A Delsarte–Yudin test of a cyclic code of length 28 and dimension 10 over GF(2) as a ground state of 1/r on S²⁷

N = 1024 classical particles lie on the unit sphere in ℝ²⁸, and r is the chord between two. The energy E sums 1/r over all 523776 pairs, and E₀ is its minimum. The candidate is the sequences of length 28 over GF(2) that obey the linear recurrence with characteristic polynomial z¹⁰ + z⁹ + z⁸ + z⁵ + z³ + 1, with each symbol replaced by ±1 and the whole vector normalized.

Bounds are rounded outwards (lower ones down, upper ones up). Unlike other decimals, differences from a bound (also as percentages) use its printed value, and shares of the slack are rounded so that they add up.

Words that differ in w places have the inner product 1 − (1/14)w. The code is linear, and listing it gives each word's partners as 42 at w = 8, 469 at w = 12, 469 at w = 16, 42 at w = 20, 1 at w = 28.

With t = x·y = 1 − r²/2, a pair has f(t) = 1/(2 − 2t)^(1/2). The zonal polynomials of S²⁷ are P₁ = t, P₂ = (28t² − 1)/27, P₃ = (10t³ − t)/9, P₄ = (320t⁴ − 60t² + 1)/261, P₅ = (1088t⁵ − 320t³ + 15t)/783, P₆ = (13056t⁶ − 5440t⁴ + 480t² − 5)/8091, … Decimals are calculated from unrounded values, and then rounded.
t | partners n | f | P₂ | P₃ | P₄ | P₅
−1 | 1 | 0.5 | 1 | −1 | 1 | −1
−3/7 | 42 | 0.591608 | 29/189 | −41/1029 | 1861/626661 | 5659/1462209
−1/7 | 469 | 0.6614378 | −1/63 | 13/1029 | −73/208887 | −7141/4386627
1/7 | 469 | 0.7637626 | −1/63 | −13/1029 | −73/208887 | 7141/4386627
3/7 | 42 | 0.9354143 | 29/189 | 41/1029 | 1861/626661 | −5659/1462209
So E/N = ½ Σ n f = 366.527. The candidate's structure factors S_k = 1 + Σ n P_k are S₁ = 0, S₂ = 0, S₃ = 0, S₄ = 8192/4263, S₅ = 0, S₆ = 2.1042, so it's a 3-design. Any configuration's S_k are sums of squares, and for h = Σ c_k P_k,
2E/N = 1024c₀ − h(1) + Σ n (f − h) + Σ_(k≥1) c_k S_k.
A bound needs h ≤ f and c₁, c₂, … ≥ 0.

In an ideal 5-design, the 1023 partners would have Σt = −1, Σt² = 249/7, Σt³ = −1, Σt⁴ = 93/35, Σt⁵ = −1. Gauss quadrature puts them at the roots of 2950t³ + 1890t² − 169t − 63, that is at −0.6787, −0.1594, 0.1974, with weights 7.52, 550.38, 465.1. Let h touch f nearby. The divided differences of f at −2/3, −2/3, −1/5, −1/5, 1/5, 1/5 are
order 0: 0.5477226, 0.5477226, 0.6454972, 0.6454972, 0.7905694, 0.7905694
order 1: 0.1643168, 0.2095171, 0.2689572, 0.3626805, 0.4941059
order 2: 0.09685795, 0.1273715, 0.2343082, 0.3285635
order 3: 0.06538618, 0.1233886, 0.2356382
order 4: 0.06692582, 0.1295188
order 5: 0.07222266
Newton's products expand as
t + 2/3 = 2/3 + P₁
(t + 2/3)² = 121/252 + (4/3) P₁ + (27/28) P₂
(t + 2/3)²(t + 1/5) = 181/1260 + (73/90) P₁ + (207/140) P₂ + (9/10) P₃
(t + 2/3)²(t + 1/5)² = 727/12600 + (91/225) P₁ + (13017/11200) P₂ + (39/25) P₃ + (261/320) P₄
(t + 2/3)²(t + 1/5)²(t − 1/5) = 61/21000 + (1303/24000) P₁ + (17013/56000) P₂ + (1846/2125) P₃ + (2001/1600) P₄ + (783/1088) P₅
So h = 0.7172383 + 0.377485 P₁ + 0.2898017 P₂ + 0.2259921 P₃ + 0.1449098 P₄ + 0.05197642 P₅. The slack f − h = (t + 2/3)²(t + 1/5)²(t − 1/5)² f⁽⁶⁾(ξ)/720 is nonnegative, like every derivative of f. Hence E₀/N ≥ (1024c₀ − h(1))/2 ≈ (1024 × 0.7172383 − 1.807403)/2, and
366.322 ≤ E₀/N ≤ 366.527.

These bounds differ by 0.205, which is 50% of the 0.412 saved over random positions. Of the slack, 0.8% comes from t = −1, 0.6% from t = −3/7, 0.7% from t = −1/7, 2.2% from t = 1/7, 27.7% from t = 3/7 and 68.0% from S₄.

Lower degrees give 361.5 (degree 1, contacts at −0.001), 364.1 (degree 2, contacts at −1, 0.034), 366.23 (degree 3, contacts at −0.2, 0.173) and 366.30 (degree 4, contacts at −1, −0.175, 0.19).